Jaynes–Cummings–Hubbard model on the square lattice at filling 2

Each site of the infinite square lattice holds any number of photons a, and one two-level atom with lowering operator σ, so that n = a†a + σ†σ counts excitations. A site has 4 neighbours.
H = −Σ_⟨ij⟩ K_ij + Σ u_i, with K_ij = a_i†a_j + h.c. and u = −100σ†σ − 100(a†σ + σ†a).
Bound e, the lowest energy per site at mean density ⟨n⟩ = 2.

Bounds and percentage ranges are rounded outwards (lower ends down, upper ends up), and the tail's coefficients down. Gaps and other percentages come from the printed numbers.

Anderson's bound writes H as a sum of overlapping cluster Hamiltonians h, each at least its lowest level. A chemical potential handles the density: replacing u by v = u + 36n shifts e by 72. Each h conserves N = Σ n, so small N can be diagonalized (levels at or near the minimum are rounded down, to certified floors). For the tail of large N, h is bounded by a sum of one-site floors, since ±K_ij ≤ n_i + n_j, and a tangent to the lower polariton, −50 − √(2500 + 10000n), gives u ≥ −17161/106 − (1250/53)n.
A bond has h = −K₁₂ + ¼(v₁ + v₂). For N = 0…7 the lowest levels are 0, −31.731, −62.924, −64.735, −65.6394, −65.595, −64.868, −63.603. For whole n the floor is (223/106)n − 40.475 ≥ 2n − 40.475 on each end, so h ≥ 2N − 80.95, which is at least −64.95 from N = 8 on. So e ≥ −72 + 2 × (−65.6394) ≥ −203.279.

For the star of bonds around a site, let h be 0.59u + 21.7n at the centre, plus the mean of 0.41u + 16.2n − 2K over its 4 neighbours. For N = 0…12 the lowest levels are 0, −73.768, −86.334, −98.884, −111.419, −123.938, −125.646, −126.305, −126.686, −126.8537, −126.822, −126.595, −126.193, and none is below −125.640 from there to N = 31. For whole n the floor is 5.7849n − 95.519 ≥ 1.1n − 95.519 on the centre and 1.1325n − 16.595 ≥ 1.1n − 16.595 on each of 4 tips, so h ≥ 1.1N − 161.899, which is at least −126.699 from N = 32 on. The stars add up to H with u replaced by u + 37.9n, so e ≥ −75.8 − 126.8537 ≥ −202.654.

Trial states bound e from above. The best Gutzwiller product of one-site states that was found has probabilities P(0), P(1), … ≈ <0.001, 0.225, 0.571, 0.183, 0.020, 0.001, <0.001, … with |⟨a⟩| = 1.02 and |⟨σ⟩| = 0.34. From its unrounded amplitudes, on-site energy −198.104 and hopping −4.147 give e ≤ −202.251. Products of clusters of 2 sites, holding 1/4 of the bonds, give −202.274. Those of 3 sites, holding 1/3 of the bonds, give −202.282.

In the table, a cluster's bonds first have equal weights within a class, each with its share of its ends. Then each u, n and bond gets its own weight. The chemical potential is optimized for every entry. Sectors up to the listed N are certified one by one, on symmetric states, which hold the lowest level by Perron–Frobenius. An asterisk means that the tail's floor is reached, so a higher N could do better. Gaps from the reweighted bounds to −202.282 are relative to T = 4.15, the size of the hopping energy in the cluster product.
clusters | sites | N ≤ | states in the largest sector | e ≥ (equal) | e ≥ (reweighted) | gap | seconds
bonds | 2 | 18 | 37 | −203.279 | −203.279 | 24% | 0.04
pairs of adjacent bonds | 3 | 19 | 742 | −202.917 | −202.894 | 15% | 1
4-rings | 4 | 16 | 1517 | −202.750 | −202.750 | 11% | 0.5
stars | 5 | 31 | 62096 | −202.629 | −202.617* | 8.1% | 48

For the stars, leaving the weights of n or of u unoptimized gives −202.628 or −202.629. With all weights free, also making equivalent sites agree on every P(n) up to n = 5 gives −202.616. Thus −202.616 ≤ e ≤ −202.282, and the Gutzwiller bound is too high by 0.74% to 8.8% of T.

With the hopping scaled by s, using reweighted 4-rings:
s | e ≥ | Gutzwiller e ≤
1/4 | −200.195 | −199.999
1/2 | −200.804 | −200.398
3/4 | −201.710 | −201.254
5/4 | −203.853 | −203.314
3/2 | −204.990 | −204.415
2 | −207.326 | −206.684
As e is concave in s, the true hopping energy at s = 1 is at least (−207.326 + 202.282)/1 = −5.044 and at most (−202.282 + 200.804)/0.5 = −2.956.